Vibrational levels v = 0 to 7 of ¹⁰⁷Ag³⁴S

The ²Π state of ¹⁰⁷Ag³⁴S, not rotating and with electron spin ignored, is modelled in cm⁻¹ on the whole line by

H = −1.282 d²/dx² + V, V = 19060y² + 500y³ + 1400y⁴ − 400y⁵, y = 1 − e⁻ˣ < 1.

Here x = 1.4(r − 2.316) for a bond length r in Å, and the reduced mass 25.777 u gives the kinetic coefficient K = 1.282. V was fitted to CCSD(T)/def2-TZVPP energies from 2.08 to 2.67 Å (rms error 0.8 cm⁻¹ about its unrounded minimum) and made to keep a single well outside that range; the rounded numbers define H.

Enclose the eigenvalues E₀ < … < E₇. Could a single Morse curve have these 8 levels? All claims are about this model, not about experiment.

Bounds, including derived ones and any figure marked "at least", are rounded outwards (lower ones down, upper ones up). Unless stated otherwise, widths and differences come from the printed numbers.

A lower bound on E₇ from a trial function needs one on E₈ first. The Morse curve M = 19260(y + 0.001)² − 10 lies under V, since V − M ≈ 9.981 − 38.52y − 200y² + 500y³ + 1400y⁴ − 400y⁵ is never negative for y ≤ 1 (Sturm's theorem). Its levels, 314.5837(v + ½) − 1.282(v + ½)² − 10, are lower bounds by the min–max principle: E₀ ≥ 146.9, E₁ ≥ 458.9, E₂ ≥ 768.4, E₃ ≥ 1075.3, E₄ ≥ 1379.6, E₅ ≥ 1681.4, E₆ ≥ 1980.6, E₇ ≥ 2277.2 and E₈ ≥ 2571.3.

As trial functions take φ_v = exp(−(122.1 − v)x − 122.5e⁻ˣ) L_v^(244.2 − 2v)(245e⁻ˣ), with L a Laguerre polynomial. They are the eigenfunctions of a Morse curve close to 19238(y + 0.000816)², and their mean energies ε and variances σ² are rational. Kato's inequalities, ε − σ²/(β − ε) ≤ E_v ≤ ε + σ²/(ε − α) for E_(v−1) ≤ α < ε < β ≤ E_(v+1), pass each level's best bound so far to its neighbour. Going down, the first step is 2282.8870 − 21.50/(2571.3 − 2282.8870) for E₇. Going up from E₀ ≤ 156.085, the first step is 466.5252 + 8.017/310.4402 for E₁.

v | ε | σ² | lower | upper
0 | 156.0846 | 3.453 | 156.073 | 156.085
1 | 466.5252 | 8.017 | 466.499 | 466.552
2 | 774.7721 | 9.659 | 774.740 | 774.804
3 | 1080.8191 | 9.296 | 1080.788 | 1080.850
4 | 1384.6601 | 8.314 | 1384.632 | 1384.688
5 | 1686.2891 | 8.517 | 1686.260 | 1686.318
6 | 1985.7000 | 12.08 | 1985.659 | 1985.741
7 | 2282.8870 | 21.50 | 2282.812 | 2282.960

Lehmann's method uses all functions at once: if (H − λ)(H − 2571.3) is negative on a j-dimensional space, at least j levels lie between λ and 2571.3, and as at most 8 lie below that, E_(8−j) > λ. Take exp(−(115.1 + k)x − 122.5e⁻ˣ) for k = 0, …, N − 1, which span φ₀ to φ₇ at N = 8. With Ritz values from above, the widths for some of the levels, in parts per million of the fundamental (310.4 cm⁻¹), are as follows. The first row is the table above, and the others are taken before rounding. Only the first row's time includes optimizing the exponents.

functions | E₀ | E₁ | E₃ | E₅ | E₆ | E₇ | time
one each | 39 | 170 | 200 | 190 | 260 | 480 | 700 ms
N = 8 | <0.001 | <0.001 | 0.10 | 21 | 43 | 180 | 7 ms
N = 12 | <0.001 | <0.001 | <0.001 | <0.001 | 0.0054 | 1.7 | 10 ms
N = 16 | <0.001 | <0.001 | <0.001 | <0.001 | <0.001 | <0.001 | 10 ms

For v = 3 and 4, ε is provably below E_v (by up to 0.0017), so the mean alone would have been a false upper bound. The best of these enclosures for ¹⁰⁷Ag³⁴S, rounded outwards, are:

v | E_v | E_v − 2E_(v−1) + E_(v−2)
0 | [156.07457, 156.07458] | –
1 | [466.52034, 466.52035] | –
2 | [774.77142, 774.77143] | [−2.19471, −2.19467]
3 | [1080.82079, 1080.82080] | [−2.20173, −2.20169]
4 | [1384.66156, 1384.66157] | [−2.20862, −2.20858]
5 | [1686.28697, 1686.28698] | [−2.21538, −2.21534]
6 | [1985.69037, 1985.69038] | [−2.22203, −2.22199]
7 | [2282.86524, 2282.86525] | [−2.22855, −2.22851]

A Morse spectrum has equal second differences, so these levels are not one. Extrapolating it from the lowest three gives 21E₂ − 35E₁ + 15E₀ for v = 7. That lies in [2283.10612, 2283.10683], and is too high by at least 0.24 cm⁻¹.

Gaps and ratios use the printed bounds unless stated. Intermediate decimals and uncertified values are each rounded from full precision.